Spin conditions in density-matrix bounds: oxirene (C₂H₂O) with C1–C2 at 1.8 Å, (10e, 9o)

The model geometry is planar C2v, with these bond lengths in Å: C1–C2 1.27; each C–O 1.48; C1–H1, C2–H2 1.08. Angle: H1–C1–C2 162°. From there C1–C2 is set to 1.8 Å, with the other exactly given coordinates fixed. H is the Coulomb Hamiltonian of 10 electrons in the 9 natural orbitals of a CASSCF/cc-pVDZ solution, averaged equally over ³B₂ and ¹A₁, with 6 inner orbitals (4 a₁, 2 b₂) kept full. This finite model is defined by its integrals in double precision, and its lower bounds say nothing about the continuum.

Orbitals (C2v labels; main atomic weights):
1 (b₁): O 2pπ
2 (a₁): σ(C–H); H 1s 42%, C 2s 33%
3 (b₂): σ(C–H); H 1s 40%, C 2s 32%
4 (a₁): mixed; C 2p 78%, C 2s 19%
5 (b₁): mixed π; C 2p 88%, O 2p 11%
6 (a₂): π*(C1–C2); C 2p 99%
7 (b₂): σ*(C1–C2); C 2p 65%, C 2s 29%
8 (a₁): σ*(C–H); H 1s 54%, C 2s 28%
9 (b₂): σ*(C–H); H 1s 50%, C 2p 27%

The determinant Φ with occupations |222211000⟩ and unpaired spins up lies at −151.4651 hartree. E is H's lowest triplet eigenvalue, in millihartree (mEh) from there, and −E will be called the correlation energy. How much does each way of imposing the spin tighten the lower bound, and can the bounds order the triplet and the singlet of this H?

Energy bounds are rounded outwards (lower ones down, upper ones up). The gaps and percentages that follow come from the printed numbers.

⟨H⟩ is linear in the one- and two-electron density matrices (the moments), so its minimum under conditions that every state obeys is a lower bound, here certified in interval arithmetic. The minimizing moments are called the optimum. With annihilators a, occupations n = a†a and their total N, ⟨B†B⟩ ≥ 0 for any linear combination B of monomials aa (D), a†a† (Q) or a†a (G). For aaa (T1) or a†aa (T2), the three-electron terms cancel in ⟨B†B + BB†⟩ ≥ 0. T2′ is ⟨B†B + CC†⟩ ≥ 0, where C is of type a†aa and B adds single annihilators to it.

Full CI (1,898 ³B₂ functions) gives a state Ψ with the leading weights |222211000⟩ 0.891, |222011200⟩ 0.044, |222120100⟩ 0.020, |222102100⟩ 0.011, |211211011⟩ 0.0061, |212211010⟩ 0.0027 and occupations 1.996, 1.979, 1.977, 1.871, 1.011, 0.993, 0.133, 0.022, 0.020. Ψ proves E ≤ −88.680 and is numerically exact, so a lower bound's gap to that is its own slack. The lowest singlet (¹A₁, led by |222220000⟩ 0.604, |222202000⟩ 0.277) is at most −95.748, the lowest quintet (⁵A₁, led by |222111100⟩ 0.965, |212211100⟩ 0.0076) is at most 68.5 and the lowest septet (⁷B₂, led by |221111110⟩ 0.574, |212111101⟩ 0.406) is at most 745.0.

With only ⟨X(N − 10)⟩ = 0, for X = 1 or a†a, every spin is admitted, so the singlet caps the bound at −95.748. ⟨X(S_z − 1)⟩ = 0 admits every S ≥ 1. ⟨S²⟩ = 2 on spin-averaged moments admits mixtures, such as 2/3 singlet and 1/3 quintet (2/3×0 + 1/3×6 = 2). Those trial states give 2/3×(−95.748) + 1/3×68.5 ≈ −41.0, which is above E, so this mixture does no harm. One can also fix ⟨S²⟩ together with any S_z of the triplet. In the top component, S_z = 1, which is Ψ's and has 6 ↑ and 4 ↓ electrons, ⟨S₋S₊⟩ = 2 − 1×2 = 0, so ⟨XS₊⟩ = 0 as well.

Lower bounds on E, with gaps over the correlation energy (– was not run):
imposed | moments | DQG | DQG+T1 | DQG+T1+T2′ | seconds | ⟨S²⟩ at DQG
no spin | 492 | −119.1 (34%) | −103.05 (16%) | −96.59 (8.9%) | 0.7/1.4/9.6 | 0.37
S², averaged | 492 | −113.1 (28%) | −95.57 (7.8%) | −89.722 (1.2%) | 0.7/1.6/9.3 | 2.00
S_z = 1 alone | 1,271 | −97.75 (10%) | −90.97 (2.6%) | – | 3.3/6.7 | 2.00
S², S_z = 0 | 1,271 | −111.9 (26%) | −94.47 (6.5%) | – | 2.8/6.3 | 2.00
S², S_z = 1, S₊ | 1,271 | −97.53 (10%) | −90.90 (2.5%) | −88.858 (0.20%) | 3.0/7.0/52 | 2.00

The top component closes 64% of the averaged DQG gap. In a true triplet, the projection theorem gives that component's n↑, n↓ = n/2 ± 1/2 ⟨s·S⟩ for an orbital with occupation n and spin s. At the DQG optima (uncertified):
orbital | n↑, n↓ in Ψ | top component | averaged n | averaged ⟨s·S⟩ | implied n↑, n↓
1 | 1.000, 0.996 | 1.000, 0.990 | 1.991 | 0.001 | 0.996, 0.995
2 | 0.991, 0.988 | 0.989, 0.987 | 1.974 | −0.003 | 0.986, 0.989
3 | 0.990, 0.987 | 0.988, 0.986 | 1.971 | −0.006 | 0.983, 0.989
4 | 0.951, 0.919 | 0.951, 0.911 | 1.857 | 0.041 | 0.949, 0.908
5 | 0.985, 0.026 | 0.983, 0.033 | 1.039 | 0.976 | 1.008, 0.032
6 | 0.975, 0.018 | 0.968, 0.020 | 0.954 | 0.950 | 0.952, 0.002
7 | 0.084, 0.049 | 0.096, 0.050 | 0.161 | 0.042 | 0.102, 0.060
8 | 0.012, 0.009 | 0.014, 0.011 | 0.027 | −0.002 | 0.013, 0.015
9 | 0.011, 0.009 | 0.012, 0.011 | 0.025 | 0.000 | 0.013, 0.013
No triplet has n₅↑ = 1.008.

Even in the top component, the DQG optimum violates T1, for example on orbitals 3 [σ(C–H)], 4 [mixed] and 7 [σ*(C1–C2)]. Take B₁ = a₇↓a₃↓a₃↑ and B₂ = a₇↓a₄↓a₄↑ (braces are anticommutators).
rounded mean of | Ψ | DQG
{B₁†, B₁} = n₃↑n₃↓n₇↓ + (1−n₃↑)(1−n₃↓)(1−n₇↓) = 1 − n₃↑ − n₃↓ − n₇↓ + n₃↑n₃↓ + n₃↑n₇↓ + n₃↓n₇↓ | 0.0496 | 0.0464
{B₂†, B₂} = n₄↑n₄↓n₇↓ + (1−n₄↑)(1−n₄↓)(1−n₇↓) | 0.0020 | 0.0001
{B₁†, B₂} = [n₇↓ + (1−n₇↓)]a†₃↑a†₃↓a₄↓a₄↑ = a†₃↑a†₃↓a₄↓a₄↑ | 0.0042 | 0.0097
In the last column the cross term's size exceeds the Cauchy–Schwarz limit √(0.0464×0.0001) = 0.0022. For B = B₁ − 4B₂, ⟨B†B + BB†⟩ = 0.0464 + 16×0.0001 − 8×0.0097 = −0.0296, against 0.0480 in Ψ. Alone, this 2×2 block gives E ≥ −97.47, closing 0.7% of the gap.

There too, the DQG optimum violates T2, for example on orbitals 4 [mixed], 7 [σ*(C1–C2)] and 9 [σ*(C–H)]. For B = a†₉↑a₇↓a₄↓, {B†, B} = n₄↓n₇↓(1−n₉↑) + (1−n₄↓)(1−n₇↓)n₉↑ = n₉↑ + n₄↓n₇↓ − n₄↓n₉↑ − n₇↓n₉↑ has the mean 0.0021 in Ψ, but −0.0018 in that optimum. Alone, this inequality gains next to nothing.

With averaged moments, the DQG optimum violates T1, for example on orbitals 4 [mixed], 6 [π*(C1–C2)] and 7 [σ*(C1–C2)]. Take B₁ = a₇↑a₆↑a₄↓ and B₂ = a₇↑a₆↓a₄↑.
rounded mean of | averaged Ψ | DQG
{B₁†, B₁} = n₄↓n₆↑n₇↑ + (1−n₄↓)(1−n₆↑)(1−n₇↑) = 1 − n₄↓ − n₆↑ − n₇↑ + n₄↓n₆↑ + n₄↓n₇↑ + n₆↑n₇↑ | 0.009 | 0.003
{B₂†, B₂} = n₄↑n₆↓n₇↑ + (1−n₄↑)(1−n₆↓)(1−n₇↑) | 0.013 | −0.003
{B₁†, B₂} = [n₇↑ + (1−n₇↑)]a†₄↓a†₆↑a₆↓a₄↑ = a†₄↓a†₆↑a₆↓a₄↑ | 0.000 | 0.010
The last column's −0.003 for B₂ is already impossible, and the cross term makes it worse. For B = B₁ − B₂, ⟨B†B + BB†⟩ = 0.003 − 0.003 − 2×0.010 = −0.020, against 0.022 in the averaged Ψ.

The singlet is bounded with averaged moments and ⟨S²⟩ = 0. With the top component's bounds and the two trial energies, that encloses its height above the triplet.
conditions | singlet ≥ | at least | at most
DQG | −115.9 | −115.9 − (−88.680) = −27.220 | −95.748 − (−97.53) = 1.782
DQG+T1 | −101.30 | −101.30 − (−88.680) = −12.620 | −95.748 − (−90.90) = −4.848
DQG+T1+T2′ | −96.539 | −96.539 − (−88.680) = −7.859 | −95.748 − (−88.858) = −6.890
DQG+T1 proves that the singlet is the lower of the two in these orbitals, and the last rung pins the splitting to a width of 0.969, or 14% of the trial energies' difference.